Blume–Emery–Griffiths model on the tetragonal lattice of chains, with J₁, J₂, K₁, h and D

The infinite tetragonal lattice of chains consists of the integer points (x, y, z), with metric R² = 3x² + 3y² + z². Each site has a spin S = 0 or ±1, and H = Σ J SᵢSⱼ + Σ K Sᵢ²Sⱼ² + Σ D Sᵢ² − Σ h Sᵢ, counting each pair once, with couplings labelled by symmetry class.

class | R² | example | pairs per site
1 | 1 | (0,0,0) to (0,0,1) | 1
2 | 3 | (0,0,0) to (1,0,0) | 2

Bound the ground-state energy per site, E₀, for (J₁, J₂, K₁, h, D) = (−10, 6, 7, 24, 8), (−3, 1, −1, 3, 2), (3, −1, 3, 6, 3) and (4, 1, 3, 8, 1).

With spatial averages M = ⟨S⟩, Q = ⟨S²⟩, C = ⟨SᵢSⱼ⟩ and X = ⟨Sᵢ²Sⱼ²⟩, the energy per site is E = J₁C₁ + 2J₂C₂ + K₁X₁ − hM + DQ. An inequality that holds in every state of a small cluster can be averaged over all the cluster's symmetry images. That makes it a linear constraint on these moments in any configuration, periodic or not. Below, a, b, c, … are the values on a cluster's sites, in order, and brackets give the classes of their pairs. Each step adds a constraint that the last optimum violates, and minimizes E again. The steps were picked from a wider search, with the final certificate known.

For (−10, 6, 7, 24, 8), E = −24M + 8Q − 10C₁ + 12C₂ + 7X₁. Term by term, E ≥ −46 at the moments (M, Q, C₁, C₂, X₁) = (1, 0, 1, −1, 0).
On the site a (0,0,0), the integer N = a has ⟨N⟩ = M and ⟨N²⟩ = Q, so N(N−1) ≥ 0 gives L₁ = −M + Q ≥ 0. It was −1 at the last optimum; now linear programming gives E ≥ −38 at (1, 1, 1, −1, 0).
On (0,0,0), (1,0,0) [in class 2], (a+b−1)(a+b−2) ≥ 0 gives L₂ = 1 − 3M + Q + C₂ ≥ 0. It was −2; now E ≥ −22 at (1/3, 1, 1, −1, 0).
On the sites of L₂, (a+b)(a+b−1) ≥ 0 gives L₃ = −M + Q + C₂ ≥ 0. It was −1/3; now E ≥ −20 at (1/2, 1, 1, −1/2, 0).
On (0,0,0), (0,0,1) [in class 1], −ab + a²b² ≥ 0 in all 3² states, so L₄ = −C₁ + X₁ ≥ 0. It was −1; now E ≥ −13 at (1/2, 1, 1, −1/2, 1).
On the sites of L₂, −a − b + ab ≥ −1 in all 3² states, so L₅ = 1 − 2M + C₂ ≥ 0. It was −1/2; now E ≥ −11 at (1/2, 1/2, 1, 0, 1).
On the sites of L₄, (a−b)(a−b−1) ≥ 0 gives L₆ = Q − C₁ ≥ 0. It was −1/2; now E ≥ −19/2 at (1/2, 1/2, 1/2, 0, 1/2).
The certificate is E + 19/2 = (5/2)L₁ + (5/2)L₃ + 7L₄ + (19/2)L₅ + 3L₆, in which no term is negative. From above, a search of periodic cells suggests S = +1 where x + y ≡ 0 mod 2; otherwise S = 0 (2-site cell). Per cell SᵢSⱼ sums to 1 over 2 and 0 over 4 pairs, which matches the optimum, so E₀ = −19/2.
Relative to the ordering energy (a uniformly random configuration’s energy minus this one’s), 76/9 + 19/2 = 323/18, the gap went 203%, 159%, 70%, 59%, 20%, 8.4%, 0, and dropping one constraint reopens it to 14% (L₃), 25% (L₄), 20% (L₅) or 8.4% (L₆). Dropping just L₁ costs nothing. For general couplings the multipliers are (J₁ − 4J₂ + K₁ + h + D)/2 on L₁, (J₁ + 4J₂ + K₁ − h + D)/2 on L₃, K₁ on L₄, (h − J₁ − K₁ − D)/2 on L₅ and −J₁ − K₁ on L₆. Varying h alone, the proof holds for 19 ≤ h ≤ 29. Below 19 the structure is beaten by S = −1 where x + y ≡ 0 mod 2; otherwise S = +1 (2-site cell), with moments (0, 1, 1, −1, 1). Above 29 it is beaten by S = +1 everywhere, with moments (1, 1, 1, 1, 1).

For (−3, 1, −1, 3, 2), E = −3M + 2Q − 3C₁ + 2C₂ − X₁. With L₁ to L₆, E ≥ −4 at (0, 1, 1, −1, 1).
The certificate is E + 4 = L₃ + L₅ + L₆ + 2(1 − C₁) + (1 − X₁). Take S = −1 where x + y ≡ 0 mod 2; otherwise S = +1 (2-site cell). Per cell SᵢSⱼ sums to 2 over 2 and −4 over 4 pairs, which matches the optimum, so E₀ = −4.
Relative to the ordering energy, 8/9 + 4 = 44/9, dropping one constraint reopens the gap to 10% (L₅) or 10% (L₆). Dropping just L₃ costs nothing. The simpler choice of S = +1 everywhere has moments (1, 1, 1, 1, 1), so the certificate's nonzero term is L₃ = 1, and it lies 1 above the lower bound.

For (3, −1, 3, 6, 3), E = −6M + 3Q + 3C₁ − 2C₂ + 3X₁. With L₁ to L₆, E ≥ −8 at (1, 1, −1, 1, 0).
On the sites of L₄, (a+b)(a+b−1) ≥ 0 gives L₇ = −M + Q + C₁ ≥ 0. It was −1; now E ≥ −5 at (1, 1, 0, 1, 0).
On the sites of L₄, (a+b−1)(a+b−2) ≥ 0 gives L₈ = 1 − 3M + Q + C₁ ≥ 0. It was −1; now E ≥ −7/2 at (1/2, 1/2, 0, 1, 0).
On the sites of L₂, (a−b)(a−b−1) ≥ 0 gives L₉ = Q − C₂ ≥ 0. It was −1/2, but (1/2, 1, −1/2, 1, 0) still reaches −7/2.
On the sites of L₄, −a² − b² + a²b² ≥ −1 in all 3² states, so L₁₀ = 1 − 2Q + X₁ ≥ 0. It was −1; now E ≥ −5/2 at (1/2, 1/2, 0, 1/2, 0).
The certificate is E + 5/2 = 3L₁ + 3L₇ + 2L₉ + (5/2)L₁₀ + (1/2)X₁. Take S = +1 where z ≡ 0 mod 2; otherwise S = 0 (2-site cell). Per cell SᵢSⱼ sums to 0 over 2 and 2 over 4 pairs, which matches the optimum, so E₀ = −5/2.
Relative to the ordering energy, 10/3 + 5/2 = 35/6, the gap went 94%, 43%, 17%, 17%, 0, and dropping one constraint reopens it to 17% (L₇), 17% (L₉) or 17% (L₁₀). Dropping just L₁ costs nothing. As Q = 1/2 − (1/2)L₁₀ + (1/2)X₁, any configuration within ε of E₀ has 1/2 − (1/5)ε ≤ Q ≤ 1/2 + ε.

For (4, 1, 3, 8, 1), E = −8M + Q + 4C₁ + 2C₂ + 3X₁. With L₁ to L₁₀, E ≥ −7/2 at (1/2, 1/2, 0, 0, 0).
The certificate is E + 7/2 = (3/2)L₁ + (3/2)L₃ + (1/2)L₅ + 4L₇ + 3L₁₀. Take S = +1 where x + y + z ≡ 0 mod 2; otherwise S = 0 (2-site cell). Per cell SᵢSⱼ sums to 0 over 2 and 0 over 4 pairs, which matches the optimum, so E₀ = −7/2.
Relative to the ordering energy, 2 + 7/2 = 11/2, dropping one constraint reopens the gap to 36% (L₇) or 27% (L₁₀). Dropping just L₁, L₃ or L₅ costs nothing. For general couplings the multipliers are (2K₁ + h + D − 2J₁ − 4J₂)/2 on L₁, (4J₂ + 2K₁ − h + D)/2 on L₃, (h − 2K₁ − D)/2 on L₅, J₁ on L₇ and K₁ on L₁₀. Varying h alone, the proof holds for 7 ≤ h ≤ 11.

The searches whose results were kept took 0.3 s.